Bose–Bose mixture on the maple-leaf lattice at filling 1/2 + 1/2

Each site of the infinite maple-leaf lattice (the 3.3.3.3.6 tiling, whose bonds form disjoint hexagons, disjoint triangles and dimers) holds any number of bosons a and b, with n = n_a + n_b. A site has 2 hexagon bonds, 2 triangle bonds and 1 dimer bond.
H = −Σ_hexagon K_ij − ¼ Σ_triangle K_ij − 2 Σ_dimer K_ij + Σ u_i, with K_ij = a_i†a_j + b_i†b_j + h.c. and u = 2n_a(n_a − 1) + 2n_b(n_b − 1) − n_a n_b.
Bound e, the lowest energy per site at mean density ⟨n_a⟩ = 1/2 and ⟨n_b⟩ = 1/2.

Bounds and percentage ranges are rounded outwards (lower ends down, upper ends up). Gaps and other percentages come from the printed numbers.

Anderson's bound writes H as a sum of overlapping cluster Hamiltonians h, each at least its lowest level. A chemical potential handles the density: replacing u by v = u + 3.5n shifts e by 3.5. Each h conserves N = Σ n, so small N can be diagonalized (levels at or near the minimum are rounded down, to certified floors). For the tail of large N, h is bounded by a sum of one-site floors, since ±K_ij ≤ n_i + n_j, and minimizing over the composition gives u ≥ ¾n² − 2n.
A hexagon bond has h = −K₁₂ + (2/9)(v₁ + v₂). On |a, b⟩, |ab, 0⟩ (symmetrized) it is [14/9, −2; −2, 4/3]. For N = 0…6 the lowest levels, with their (N_a, N_b), are 0, −0.222 (1, 0), −0.5587 (1, 1), −0.498 (2, 1), −0.548 (2, 2), −0.175 (3, 2), 0.087 (3, 3). For whole n the floor is (1/6)n² − (2/3)n ≥ 0.49n − 1.97 on each end, so h ≥ 0.49N − 3.94, which is at least −0.51 from N = 7 on.
A triangle bond has 1/4 times the h of a hexagon bond.
A dimer bond has 2 times the h of a hexagon bond.
So e ≥ −3.5 − 0.5587 − 0.1397 + 1/2 × (−1.1174) ≥ −4.758.

Trial states bound e from above. The best Gutzwiller product of one-site states that was found has probabilities P(0), P(1), … ≈ 0.335, 0.401, 0.203, 0.052, 0.008, 0.001, <0.001, … with |⟨a⟩| = 0.69 and |⟨b⟩| = 0.69. From its unrounded amplitudes, on-site energy 0.2714 and hopping −4.3069 give e ≤ −4.035. Products of clusters of 2 sites, holding all the dimer bonds, give −4.068.

In the table, a cluster's bonds first have equal weights within a class, each with its share of its ends. Then each u, n_a, n_b and bond gets its own weight. The chemical potential is optimized for every entry. Sectors up to the listed N (lower for a row's smaller clusters) are certified one by one, on symmetric states, which hold the lowest level by Perron–Frobenius. Gaps from the reweighted bounds to −4.068 are relative to T = 4.30, the size of the hopping energy in the cluster product.
clusters | sites | N ≤ | states in the largest sector | e ≥ (equal) | e ≥ (reweighted) | gap | seconds
bonds | 2, 2, 2 | 18 | 50 | −4.757 | −4.757 | 16% | 2
pairs of adjacent bonds of one class + dimer bonds | 3, 3, 2 | 11 | 300 | −4.576 | −4.485 | 9.7% | 2
triangles | 3, 3 | 11 | 588 | −4.428 | −4.425 | 8.3% | 2

For the triangles, leaving the weights of n, of u or of the bonds unoptimized gives −4.427, −4.427 or −4.427. With all weights free, also making equivalent sites agree on every P(n) up to n = 4 gives −4.424. Thus −4.424 ≤ e ≤ −4.068, and the Gutzwiller bound is too high by 0.76% to 9.1% of T.

With the hopping scaled by s, using reweighted triangles:
s | e ≥ | Gutzwiller e ≤
1/4 | −1.210 | −1.002
1/2 | −2.243 | −1.940
3/4 | −3.325 | −2.969
5/4 | −5.534 | −5.119
3/2 | −6.647 | −6.214
2 | −8.883 | −8.422
As e is concave in s, the true hopping energy at s = 1 is at least (−8.883 + 4.068)/1 = −4.815 and at most (−4.068 + 1.21)/0.75 < −3.810.